Γ₈⊗t₂ Jahn–Teller model with anharmonicity: lowest level of a sector

An electronic quartet is coupled to three degenerate vibrations aᵢ through Hermitian 4×4 matrices with ΓᵢΓₖ + ΓₖΓᵢ = 2δᵢₖ. Their number of quanta, N = Σaᵢ†aᵢ, has no cut-off, and in units of one quantum
H = N + 0.2N(N − 1) + 1.5ΣᵢΓᵢ(aᵢ + aᵢ†).
Enclose the lowest energy E among the states that H connects to a state of one quantum that ΣΓᵢaᵢ annihilates.

Bounds are rounded outwards (lower ones down, upper ones up). Gaps, misses and percentage errors come from the printed numbers.

With A = ΣΓᵢaᵢ, anticommutation gives AA† + A†A = 2N + 3. So repeated A† generates a chain from N = 1, along which A†A takes the values 0, 5, 2, 7, 4, …. In this chain d(n) = ⟨n|H|n⟩ and β(n) = ⟨n−1|H|n⟩², counting sites from 0.
d(2j) = (2j+1) + 0.2(2j+1)(2j) = 0.8j² + 2.4j + 1, β(2j) = 2.25(2j).
d(2j+1) = (2j+2) + 0.2(2j+2)(2j+1) = 0.8j² + 3.2j + 2.4, β(2j+1) = 2.25(2j+5).
Thus d = 1, 2.4, 4.2, 6.4, 9, 12, 15.4, 19.2, … and β = 0, 11.25, 4.5, 15.75, 9, 20.25, 13.5, 24.75, ….

For any weight q > 0, a link can lower the energy by at most qψ(n)² + (β/q)ψ(n−1)², by a completed square. So H ≥ diag R, with R(n) = d(n) − q(n) − β(n+1)/q(n+1) and q(0) = 0. The weights q(2j) = 1.2(2j) and q(2j+1) = 0.625(2j+5) give
R(2j) = 0.8j² + 2.4j + 1 − 1.2(2j) − 3.6 = 0.8j² − 2.6,
R(2j+1) = 0.8j² + 3.2j + 2.4 − 0.625(2j+5) − 1.875 = 0.8j² + 1.95j − 2.6.
So R = −2.6, −2.6, −1.8, 0.15, 0.6, … and E ≥ R(0) = −2.6.

Now keep sites 0 to 6 exact. For the tail, q(2j) = 2(2j) and q(2j+1) = 2j+5 give
R(2j) = 0.8j² + 2.4j + 1 − 2(2j) − 2.25 = 0.8j² − 1.6j − 1.25,
R(2j+1) = 0.8j² + 3.2j + 2.4 − (2j+5) − 1.125 = 0.8j² + 1.2j − 3.725.
Beyond site 6, R(n) ≥ R(8) = 5.15 ≥ x = −2.181, so there the pivots of H − x, eliminated inwards by p(n) = d(n) − x − β(n+1)/p(n+1), are at least q(n). From q(7) = 11, rounding down:
p(6): 17.581 − 24.75/11 → 15.331
p(5): 14.181 − 13.5/15.331 → 13.3
p(4): 11.181 − 20.25/13.3 → 9.658
p(3): 8.581 − 9/9.658 → 7.649
p(2): 6.381 − 15.75/7.649 → 4.321
p(1): 4.581 − 4.5/4.321 → 3.539
p(0): 3.181 − 11.25/3.539 → 0.002
All are positive, so E ≥ −2.181. The state ψ = (50, −47, 23, −12, 4, −1) has Σψ² = 5399 and Σdψ² = 2500 + 5301.6 + 2221.8 + 921.6 + 144 + 12 = 11101, and the links subtract 2(2350√11.25 + 1081√4.5 + 276√15.75 + 48√9 + 4√20.25) ≥ 22865.2, so ⟨H⟩ ≤ (11101 − 22865.2)/5399 ≤ −2.178.

The coupling lowers the level by S = d(0) − E ≈ 3.18. Each row is a separate certificate, whose pivots keep more digits than the worked ones.
last site kept | lower (pivots) | upper (chain cut there) | gap/S | time
1 | −2.22 | −1.72 | 0.16 | 5 ms
2 | −2.20 | −2.03 | 0.053 | 4 ms
3 | −2.186 | −2.158 | 0.0088 | 4 ms
5 | −2.17977 | −2.17944 | 1.0e-4 | 4 ms
6 | −2.179689 | −2.179655 | 1.1e-5 | 5 ms
8 | −2.179671802 | −2.179671743 | 1.9e-8 | 5 ms

The bound −2.6 misses by 13% of S, of which 39% is ⟨R⟩ − R(0) and 61% the dropped squares. Uncertified, ⟨N⟩ ≈ 1.70.

Second-order perturbation theory about site 0 gives 1 − 11.25/1.4 ≈ −7.036, which is too low by 153% of S. Fourth order adds (11.25/1.4²)(11.25/1.4 − 4.5/3.2) ≈ 38.052, and the sum, 31.016, is too high by 1044% of S.

With the couplings scaled by λ, new round weights, and the miss and S taken from each row's upper bound:
λ | bound from the least R | E | its miss/S
0.25 | 0.437 | [0.592, 0.593] | 38%
0.5 | −0.475 | [−0.214, −0.213] | 22%
1.5 | −5.48 | [−4.44, −4.43] | 19%
2 | −8.10 | [−6.96, −6.95] | 14%
3 | −14.10 | [−12.68, −12.67] | 10%